Exactly solvable pieces for the spin-1 Heisenberg model on a 1/7-depleted simple cubic lattice, J = (1, 2/3, −1)

Spins 1 sit on an infinite simple cubic lattice with 1/7 of its sites removed. Its 3D cell has six sites (A1 to A6), and A6(−1,0,0) is A6 shifted by (−1,0,0) cells. Each cell's 15 bonds form three symmetry classes:
class 1, J₁ = 1: A1–A2, A1–A6, A2–A6(−1,0,0), A3–A4(1,0,1), A3–A5, A4–A5(0,0,−1) (making chains)
class 2, J₂ = 2/3: A1–A3, A1–A4(0,−1,0), A2–A4, A2–A5, A3–A6(0,0,1), A5–A6(0,1,1) (making hexagons)
class 3, J₃ = −1: A1–A5(−1,−1,−1), A2–A3(−1,0,0), A4–A6 (making dimers)
H = Σ J Sᵢ·Sⱼ counts each bond once, with ħ = 1. Bound the ground-state energy per site, e.

Decimal bounds are rounded outwards (lower ones down, upper ones up). Gaps and percentages come from the printed numbers.

Let cₖ be the mean of ⟨S·S⟩ over class k. The classes have 1, 1 and 1/2 bonds per site, so e = c₁ + (2/3)c₂ − (1/2)c₃. An operator inequality on a small piece, averaged over its symmetry copies, constrains c₁, c₂ and c₃ in any state. Minimizing e under such constraints gives a lower bound. A piece's sites are numbered as listed, and a sum of spins shares its letter with its quantum number.

Single bonds allow −2 ≤ c₁, c₂, c₃ ≤ 1, so e ≥ −23/6, with the optimum c = (−2, −2, 1).

Stars.
(a) On the three-arm star {A1, A2, A3, A6}, K = S₂+S₃+S₄ and T = S₁+K give S₁·K = (1/2)T(T+1) − (1/2)K(K+1) − 1, with minimum −4 at (K, T) = (3, 2) (next −3 at (2, 1), then −2 at (1, 0)). Its bonds 1–2, 1–4 (class 1) and 1–3 (class 2) give 2c₁ + c₂ ≥ −4, which the last optimum's −6 violates.
(b) On the four-arm star {A1, A2, A3, A6, A4(0,−1,0)}, K = S₂+S₃+S₄+S₅ and T = S₁+K give S₁·K = (1/2)T(T+1) − (1/2)K(K+1) − 1, with minimum −5 at (K, T) = (4, 3) (next −4 at (3, 2), then −3 at (2, 1)). Its bonds 1–2, 1–4 (class 1) and 1–3, 1–5 (class 2) give 2c₁ + 2c₂ ≥ −5, which the last optimum's −8 violates.
By c₃ ≤ 1, (a) and (b), e = (1/2)(−c₃) + (1/3)(2c₁ + c₂) + (1/6)(2c₁ + 2c₂) ≥ −1/2 − 4/3 − 5/6 = −8/3, now at c = (−3/2, −1, 1).

Complete multipartite pieces.
(c) On the square {A1, A5, A2, A3} (opposite corners first), K = S₁+S₂, L = S₃+S₄ and T = K+L give K·L = (1/2)T(T+1) − (1/2)L(L+1) − (1/2)K(K+1), with minimum −6 at (K, L, T) = (2, 2, 0) (next −5 at (2, 2, 1)). Its bonds 1–3, 2–4 (class 1) and 1–4, 2–3 (class 2) give 2c₁ + 2c₂ ≥ −6, which the last optimum's −5 satisfies.
They gain nothing, as c = (−3/2, −1, 1) still satisfies both inequalities kept for these pieces. The other is 2c₁ + c₂ + c₃ ≥ −6, from equal weights on the square {A1, A4, A2, A6} (opposite corners first).

Trial states give upper bounds.
Point the spins in a plane, with A1 at 0°, A2 at 130°, A3 at 145°, A4 at 275°, A5 at 275°, A6 at 225°, and turn them by 325°, 130° and 135° per cell along the three axes. Then c₁ = (2/3)cos 130° + (1/3)cos 135°, c₂ = cos 145° and c₃ = (1/3)cos 45° + (2/3)cos 50°, so e ≤ −1.5424.
Put A3, A4, A5 and A6 down and A1 and A2 up, reversing with each step along the third axis. Then 4 of 6, 6 of 6 and 1 of 3 bonds are antiparallel, so c = (−1/3, −1, 1/3) and e ≤ −7/6 < −1.1666.
On each antiparallel bond of class 1 or 2, with i up and j down, now apply exp(−2iθ SˣᵢSʸⱼ), and write s = sin θ, u = cos θ. These gates commute, and a partner of spin S shortens a site's mean spin by u^(2S). Summing 2S over a site's partners gives m = 6 (A1, A2, A3, A5) and 8 (A4, A6). With g = uᵐ⁻¹, a gated bond's ⟨S·S⟩ is multiplied by gᵢgⱼ + s(gᵢ + gⱼ), and any other's by u^(2S) for each partner that its ends don't share:
  c₁ = −(1/3)u¹² − (2/3)su⁵ − (2/3)su⁷
  c₂ = −(1/3)u¹⁰ − (2/3)u¹² − (4/3)su⁵ − (2/3)su⁷
  c₃ = (1/3)u¹⁶
At s = 0.17, c ≈ (−0.4872, −1.1599, 0.2636) and e ≤ −1.3922.

Each row keeps the pieces above it, except in the last column. Gaps run from the exact fractions above to the −1.5424 of the coplanar state, relative to its magnitude.
pieces added | inequalities kept for these pieces (the strongest for each left side) | e ≥ | gap | e ≥ from these and single bonds
single bonds | 6 | −3.8334 | 149% | −3.8334
stars | 13 | −2.6667 | 73% | −2.6667
complete multipartite pieces | 2 | −2.6667 | 73% | −3.1667
The last column also rests on:
  for complete multipartite pieces, e = (1/3)c₁ + (1/2)(−c₃) + (1/3)(2c₁ + 2c₂) ≥ −2/3 − 1/2 − 2 = −19/6
Of the inequalities kept in all rows together, eleven aren't printed above, as no bound in the table needs them.

So −2.6667 ≤ e ≤ −1.5424. The coplanar state, with c ≈ (−0.6642, −0.8192, 0.6642), leaves slack 0.3358 in c₃ ≤ 1, 1.8524 in (a) and 2.0332 in (b). Multiplied by 1/2, 1/3 and 1/6, that is 15%, 55% and 30% of the gap of 1.1243. With e ≤ −1.5424, single bonds and the lettered inequalities force c₁ ≤ 0.291; c₃ ≥ −1.249.

Varying J₂ alone also uses:
  2c₁ ≥ −3, from equal weights on the two-arm star {A1, A2, A6}
  c₁ + 2c₂ ≥ −4, from equal weights on the three-arm star {A1, A2, A3, A4(0,−1,0)}
The bound is then a broken line:
J₂ | optimal c | e ≥
0 to 1 | (−3/2, −1, 1) | −2 − J₂
1 to 2 | (−1, −3/2, 1) | −3/2 − (3/2)J₂